Lowest level of a polyomino of 14 squares with repulsive walls

· A · · ·
· B · · C
D E F G H
I J K L ·
· M N · ·

In the union of these 14 unit squares, a particle has the energy ∫|∇ψ|² + ∮αψ², so that ∂ψ/∂n + αψ = 0 on the boundary. Here α = 1 on every wall. Bound the lowest eigenvalue λ, in the continuum. Where is the coarse lower bound's slack?

Bounds are rounded outwards (lower ones down, upper ones up). Gaps come from the printed bounds.

A constant ψ gives λ ≤ (1×22)/14 = 11/7. Along a straight run of squares, the energy per unit probability is at least the lowest level of an interval with the same length and end coefficients.

direction | runs | length | α at the ends | level ≥
along x | A, B, C | 1 | 1, 1 | 1.7070
along x | DEFGH | 5 | 1, 1 | 0.2087
along x | IJKL | 4 | 1, 1 | 0.2899
along x | MN | 2 | 1, 1 | 0.7401
along y | ABEJM | 5 | 1, 1 | 0.2087
along y | CH, DI, GL | 2 | 1, 1 | 0.7401
along y | FKN | 3 | 1, 1 | 0.4340

No square's two runs are cheaper than E's, so slicing gives λ ≥ 0.4174.

From above, try a piecewise bilinear ψ with these corner values:

 ·  1  1  ·  ·  ·
 ·  4  4  ·  1  2
 6 11 12 10  6  3
 9 17 20 17  8  2
 6 13 18 13  6  ·
 ·  6 10  6  ·  ·

Summed over A to N, ∫|∇ψ|² = (54 + 340 + 76 + 384 + 322 + 376 + 400 + 132 + 412 + 154 + 154 + 442 + 460 + 460)/6 = 2083/3 and ∫ψ² = (252 + 2332 + 358 + 4350 + 8260 + 8020 + 3976 + 876 + 4762 + 10480 + 10480 + 4576 + 5200 + 5200)/36 = 34561/18. The integral of ψ² is 3403/3 where α = 1. So λ ≤ 32916/34561 ≤ 0.9525.

Hersch's method gives each shared edge its own number p, and adds p∫ψ² over that edge to the energy on one side and −p∫ψ² on the other, which changes nothing in total. Each square then separates into intervals with these Robin coefficients at their ends (α at walls), and λ is at least the lowest square's level. The table gives each interval's two coefficients and its ground state, with rounded constants and coordinates measured within the square, and adds up the exact levels, each rounded down.

square | x ends: ground state | y ends: ground state | level ≥
A | (1, 1): cos(1.31x − 0.65) | (−0.922, 1): sinh(0.908(1−y) + 1.5) | 1.7070 − 0.8237 = 0.8833
B | (1, 1): cos(1.31x − 0.65) | (−0.91, 0.922): sinh(0.908(1−y) + 2.4) | 1.7070 − 0.8239 = 0.8831
C | (1, 1): cos(1.31x − 0.65) | (−0.922, 1): sinh(0.908(1−y) + 1.5) | 1.7070 − 0.8237 = 0.8833
D | (1, −0.354): sin(0.489x + 0.46) | (−0.075, 1): cos(0.802y + 0.093) | 0.2395 + 0.6427 = 0.8822
E | (0.354, 0.013): cos(0.575x − 0.55) | (−0.107, 0.91): cos(0.743y + 0.14) | 0.3302 + 0.5521 = 0.8823
F | (−0.013, 0.33): cos(0.531x + 0.024) | (−0.107, 1): cos(0.775y + 0.14) | 0.2823 + 0.5998 = 0.8821
G | (−0.33, 0.896): sin(0.476(1−x) + 0.49) | (−0.065, 1): cos(0.810y + 0.080) | 0.2268 + 0.6560 = 0.8828
H | (−0.896, 1): sinh(0.876(1−x) + 1.4) | (1, 0.922): cos(1.28y − 0.66) | −0.7667 + 1.6493 = 0.8826
I | (1, −0.471): sin(0.222x + 0.22) | (1, 0.075): cos(0.913y − 0.83) | 0.0492 + 0.8333 = 0.8825
J | (0.471, −0.002): cos(0.635x − 0.64) | (0.414, 0.107): cos(0.692y − 0.54) | 0.4032 + 0.4792 = 0.8824
K | (0.002, 0.464): cos(0.635x − 0.0032) | (0.415, 0.107): cos(0.693y − 0.54) | 0.4026 + 0.4800 = 0.8826
L | (−0.464, 1): sin(0.247(1−x) + 0.24) | (1, 0.065): cos(0.906y − 0.83) | 0.0610 + 0.8211 = 0.8821
M | (1, −0.001): cos(0.860x − 0.86) | (1, −0.414): sin(0.379y + 0.36) | 0.7389 + 0.1436 = 0.8825
N | (0.001, 1): cos(0.861x − 0.0012) | (1, −0.415): sin(0.377y + 0.36) | 0.7414 + 0.1420 = 0.8834

Hence λ ≥ 0.8821, set by F and L. Subdividing tightens this. Each row below uses the optimal p on its grid for the lower bound, and Rayleigh–Ritz with piecewise biquadratic functions for the upper one. Graded parts grow as 1:3:5:… from both ends.

parts per side | numbers p | functions | lower | upper | gap/upper | time
1 | 17 | 79 | 0.8825 | 0.8899 | 0.83% | 10 ms
2 equal | 90 | 269 | 0.8857 | 0.8889 | 0.36% | 20 ms
4 graded | 404 | 985 | 0.88765 | 0.88853 | 0.099% | 50 ms
8 graded | 1704 | 3761 | 0.88824 | 0.88848 | 0.027% | 0.2 s
16 graded | 6992 | 14689 | 0.888402 | 0.888463 | 0.0069% | 0.8 s

With undivided squares, the best p makes all 14 levels equal, and their Lagrange multipliers act as probabilities. On the best trial state the 14 inequalities have a total slack of 0.888463 − 0.8825 ≈ 0.0060. The shares, uncertified, are:

square | multiplier | trial probability | slack
J | 15.2% | 15.3% | 12.3%
K | 15.2% | 15.2% | 12.2%
E | 12.0% | 12.2% | 6.0%
F | 11.8% | 11.9% | 1.1%
M | 7.4% | 7.3% | 4.0%
N | 7.4% | 7.3% | 3.6%
I | 6.6% | 6.7% | 5.8%
L | 6.7% | 6.6% | 6.6%
D | 6.1% | 6.1% | 0.3%
G | 6.2% | 6.0% | 5.7%
B | 3.0% | 3.1% | 10.1%
H | 1.4% | 1.4% | 19.1%
A | 0.5% | 0.5% | <0.1%
C | 0.5% | 0.4% | 13.2%